Bounds on the magnetization curve of the mixed-spin (1, 1/2) Heisenberg antiferromagnet on the bond-decorated martini lattice, J = (1, 1/3, 2/3)

Spins 1 (A sites) and 1/2 (B, C and D sites) sit on the infinite martini lattice with an extra site on every bond. Its 2D cell has ten sites (A1 to A3, B, C1 to C3, D1 to D3), and D2(0,1) is D2 shifted by (0,1) cells. Each cell's twelve bonds form three symmetry classes:
class 1, J₁ = 1: A1–C1, A1–C3, A2–C1, A2–C2, A3–C2, A3–C3 (making hexagons)
class 2, J₂ = 1/3: A1–D2, A2–D1, A3–D3 (making dimers)
class 3, J₃ = 2/3: B–D1, B–D2(0,1), B–D3(1,0) (making three-arm stars)
H = Σ J Sᵢ·Sⱼ − h Σ Sᶻᵢ counts each bond once, with ħ = 1. Bound the ground-state energy per site e at every h ≥ 0, and the field h* at which all spins become polarized.

Decimal bounds and ranges are rounded outwards (lower ends down, upper ends up). Gaps come from the rounded bounds.

Let c₁, c₂, c₃ be the mean of ⟨S·S⟩ over each class, and m that of ⟨Sᶻ⟩, which by site letter is m = (3/10)m(A) + (1/10)m(B) + (3/10)m(C) + (3/10)m(D). Then e = (3/5)c₁ + (1/10)c₂ + (1/5)c₃ − hm. A piece with total spin T has Tᶻ ≤ T, so any rising line under its levels, plotted against T, is an operator inequality in Tᶻ. Averaged over the piece's symmetry copies, it holds for these means in any state. S₁, S₂, … are a piece's spins as listed, and a sum of spins shares its letter with its quantum number.

The bond C1–A1 has levels −1, 1/2 at T = 1/2, 3/2, so c₁ ≥ max[−1, (3/2)m(A) + (3/2)m(C) − 7/4].
The bond D2–A1 likewise gives c₂ ≥ max[−1, (3/2)m(A) + (3/2)m(D) − 7/4].
The bond B–D1 has levels −3/4, 1/4 at T = 0, 1, so c₃ ≥ max[−3/4, m(B) + m(D) − 3/4].
(a) On the two-arm star {A1, C1, D2}, K = S₂+S₃ and T = S₁+K give S₁·K = (1/2)T(T+1) − (1/2)K(K+1) − 1. Its lowest level for each T is −2, −1, 1 at T = 0, 1, 2, and Tᶻ averages to m(A) + m(C) + m(D). So
  c₁ + c₂ ≥ max[−2, m(A) + m(C) + m(D) − 2, 2m(A) + 2m(C) + 2m(D) − 3].
(b) On the two-arm star {C1, A1, A2}, K = S₂+S₃ and T = S₁+K give S₁·K = (1/2)T(T+1) − (1/2)K(K+1) − 3/8. Its lowest level for each T is −1, −3/2, 1 at T = 1/2, 3/2, 5/2, and Tᶻ averages to 2m(A) + m(C). So
  2c₁ ≥ max[−3/2, 5m(A) + (5/2)m(C) − 21/4].
(c) On the three-arm star {B, D1, D2(0,1), D3(1,0)}, K = S₂+S₃+S₄ and T = S₁+K give S₁·K = (1/2)T(T+1) − (1/2)K(K+1) − 3/8. Its lowest level for each T is −3/4, −5/4, 3/4 at T = 0, 1, 2, and Tᶻ averages to m(B) + 3m(D). So
  3c₃ ≥ max[−5/4, 2m(B) + 6m(D) − 13/4].

Minimizing e under these, with c₁ ≤ 1/2, c₂ ≤ 1/2, c₃ ≤ 1/4, |m(A)| ≤ 1, |m(B)| ≤ 1/2, |m(C)| ≤ 1/2 and |m(D)| ≤ 1/2, gives a broken line:
h | optimal c₁, c₂, c₃ | optimal m(A), m(B), m(C), m(D) | e ≥
0 to 1/3 | −3/4, −1, −5/12 | −1/12, 1/2, 1/2, −1/6 | −19/30 − (1/8)h
1/3 to 1/2 | −3/4, −3/4, −5/12 | 1/6, 1/2, 1/2, −1/6 | −73/120 − (1/5)h
1/2 to 5/3 | −3/4, −1/4, −5/12 | 1/6, 0, 1/2, 1/3 | −67/120 − (3/10)h
5/3 to 19/6 | −3/4, 1/12, 1/4 | 1/6, 1/2, 1/2, 1/2 | −47/120 − (2/5)h
above 19/6 | 1/2, 1/2, 1/4 | 1, 1/2, 1/2, 1/2 | 2/5 − (13/20)h
As e is concave in h, and its slope is at least −13/20, only the corners need proof, each by a positive combination of the inequalities:
  h = 0: e = (1/10)c₂ + (3/5)c₁ + (1/5)c₃ ≥ −1/10 − 9/20 − 1/12 = −19/30
  h = 1/3: e = (1/30)(−m(B)) + (1/10)(c₁ + c₂ − m(A) − m(C) − m(D)) + (1/2)c₁ + (1/5)c₃ ≥ −1/60 − 1/5 − 3/8 − 1/12 = −27/40
  h = 1/2: e = (1/60)(2c₁ − 3m(A) − 3m(C)) + (1/20)(c₃ − m(B) − m(D)) + (1/10)(c₁ + c₂ − m(A) − m(C) − m(D)) + (7/15)c₁ + (3/20)c₃ ≥ −7/120 − 3/80 − 1/5 − 7/20 − 1/16 = −17/24
  h = 5/3: e = (1/10)(2c₁ − 3m(A) − 3m(C)) + (1/10)(c₃ − m(B) − m(D)) + (1/10)(c₁ + c₂ − 2m(A) − 2m(C) − 2m(D)) + (3/10)c₁ + (1/30)(3c₃ − 2m(B) − 6m(D)) ≥ −7/20 − 3/40 − 3/10 − 9/40 − 13/120 = −127/120
  h = 19/6: e = (7/60)(−m(B)) + (11/20)(−m(D)) + (1/4)(2c₁ − 3m(A) − 3m(C)) + (1/5)(c₃ − m(B) − m(D)) + (1/10)(c₁ + c₂ − 2m(A) − 2m(C) − 2m(D)) ≥ −7/120 − 11/40 − 7/8 − 3/20 − 3/10 = −199/120

Trial states give upper bounds. In the cone state the spins have azimuth 0° at A1, 0° at A2, 0° at A3, 0° at B, 180° at C1, 180° at C2, 180° at C3, 180° at D1, 180° at D2, 180° at D3 in every cell, and one polar angle θ. So e ≤ −(2/5) sin²θ + (2/5) cos²θ − (13/20)h cos θ, which is least at cos θ = (13/32)h, up to 1.
State 1 has all spins up: c₁ = 1/2, c₂ = 1/2, c₃ = 1/4 and m = 13/20, so e ≤ 2/5 − (13/20)h.

The pieces are added one at a time below. Gaps are relative to 0.400, the size of the trial energy at h = 0. The last column is what the inequalities allow once e is at most the trial energy, before that is rounded.
h | e ≥ from bonds | with (a) | with (b) | with (c) | e ≤ | gap | m over its saturated value
0 | −0.850 | −0.850 | −0.700 | −0.634 | −0.400 (cone) | 59% | ≤ 0.61
0.5 | −0.975 | −0.875 | −0.759 | −0.709 | −0.433 (cone) | 69% | ≤ 0.71
1 | −1.100 | −1.000 | −0.892 | −0.859 | −0.532 (cone) | 82% | ≤ 0.80
1.5 | −1.225 | −1.125 | −1.042 | −1.009 | −0.697 (cone) | 78% | 0.06 to 0.89
2 | −1.350 | −1.250 | −1.192 | −1.192 | −0.928 (cone) | 66% | 0.23 to 0.97
2.5 | −1.525 | −1.425 | −1.392 | −1.392 | −1.225 (state 1) | 42% | 0.39 to 1.00
3 | −1.700 | −1.600 | −1.592 | −1.592 | −1.550 (state 1) | 11% | 0.56 to 1.00

Above h = 19/6 the lower bound equals the polarized state's energy, so h* ≤ 19/6. The cone is lower than that state up to h = 32/13. Small tilts εu, with u = −5, −5, −5, 0, 9, 9, 9, 1, 1, 1 on A1, A2, A3, B, C1, C2, C3, D1, D2, D3, do better. As Σ(uᵢ − uⱼ)² is 1176, 108 and 3 by class, they change a cell's energy by ε²/2 times hΣSᵢuᵢ² − ΣJSᵢSⱼ(uᵢ − uⱼ)² = 198h − 1213/2, which is negative for h < 1213/396. So 3.063 ≤ h* ≤ 3.167.